7 repelling beads joined by 8 springs

Classical beads a to g move in three dimensions. Each of the springs ab, ac, bc, bd, cd, cg, de, ef has the energy r²/2, and each of the 21 pairs of beads adds 1/r², r being their distance. Springs can cross. Enclose the lowest energy E₀.

Bounds are rounded outwards (lower ones down, upper ones up), the best c down, and energies in other dimensions up. Gaps come from the printed bounds.

For any w > 0, 1/r² ≥ m(w) − wr²/2 with m = √(2w), and equality at w = 2/r⁴. Giving each pair a weight w leaves Σ m(w) plus a quadratic form in the positions, with the matrix Ω = L − L(w), where L is the springs' graph Laplacian and L(w) that of the weights. So Ω ⪰ 0 proves E₀ ≥ Σ m(w).

Equal weights. The degrees are 2, 3, 4, 3, 2, 1, 1, and det(λ − L) = λ(λ − 2)(λ⁵ − 14λ⁴ + 70λ³ − 148λ² + 120λ − 28). Its lowest nonzero root, 0.3862, must cover the eigenvalue 7w of L(w), so w = 0.05517 (rounded down) and E₀ ≥ 6.97.

Paths. There are 8, 7, 4, 2 pairs at graph distances D = 1, 2, 3, 4. Try w = c/D⁴. By Cauchy–Schwarz a pair's r² is at most D times the sum of r² along a shortest path, so it loads each spring there by c/D³, shared equally among such paths. The loads, divided by c, are
de: 1 + 3/8 + 4/27 + 2/64 = 1.5544
cd: 1 + (5/2)/8 + (5/2)/27 + (3/2)/64 = 1.4285
cg: 1 + 3/8 + 1/27 + 1/64 = 1.4277
bd: 1 + (3/2)/8 + (3/2)/27 + (1/2)/64 = 1.2509
ef: 1 + 1/8 + 2/27 + 2/64 = 1.2303
ac: 1 + (3/2)/8 + (1/2)/27 + (1/2)/64 = 1.2138
bc: 1 + 1/8 = 1.125
ab: 1 + (1/2)/8 + (1/2)/27 + (1/2)/64 = 1.0888
Loads up to 1 keep Ω ⪰ 0, so c ≈ 0.6433. The unrounded c gives m ≈ 1.1343, 0.2836, 0.1260, 0.0709 and E₀ ≥ 11.70. Testing Ω directly allows c = 0.7227, for 12.40.

Free weights. E is convex in the Gram matrix of the beads, so its minimum in 6 dimensions is easy to find, and its unrounded distances give the best w, here rounded down.
pairs | D | r | w | m
ab | 1 | 1.199 | 0.966 | 1.38996
ac | 1 | 1.283 | 0.738 | 1.21491
bc | 1 | 1.198 | 0.971 | 1.39356
bd | 1 | 1.247 | 0.827 | 1.28608
cd | 1 | 1.356 | 0.591 | 1.08720
cg | 1 | 1.323 | 0.652 | 1.14193
de | 1 | 1.350 | 0.602 | 1.09727
ef | 1 | 1.249 | 0.821 | 1.28141
ad | 2 | 2.235 | 0.0801 | 0.40025
ag | 2 | 2.199 | 0.0855 | 0.41352
be | 2 | 2.477 | 0.0531 | 0.32588
bg | 2 | 2.516 | 0.0498 | 0.31559
ce | 2 | 2.667 | 0.0395 | 0.28107
df | 2 | 2.599 | 0.0438 | 0.29597
dg | 2 | 2.420 | 0.0583 | 0.34147
ae | 3 | 3.568 | 0.0123 | 0.15684
bf | 3 | 3.687 | 0.0108 | 0.14697
cf | 3 | 3.905 | 0.0086 | 0.13115
eg | 3 | 3.510 | 0.0131 | 0.16186
af | 4 | 4.808 | 0.00374 | 0.08649
fg | 4 | 4.649 | 0.00428 | 0.09252
Ω has the diagonal 0.114, 0.122, 1, 0.798, 0.459, 0.108, 0.137, and exact elimination finds only the positive pivots 0.114, 0.112, 0.298, 0.09, 0.01, 0.0003. So E₀ ≥ 13.0419. Weights of 14 digits (<0.01 s) give 13.046338, and with the best of 150 descents in 3D,
13.046338 ≤ E₀ ≤ 13.046339.

Relative to the upper bound, the gap is 47% with equal weights, 10% with paths, 5.0% with the best c and under 0.0001% with free weights. The relaxed optimum spans 2 dimensions (numerically), with Σx² = 18.4, 3.52 along its principal axes. In a ground state the form ½ Σ Ω_ij x_i·x_j of the 14-digit weights can't exceed their gap, 1×10⁻⁶. Past its lowest 3, the eigenvalues of that Ω exceed 0.092, so the squared distances from a plane sum to at most 3×10⁻⁵. In 1D the best found is 17.373.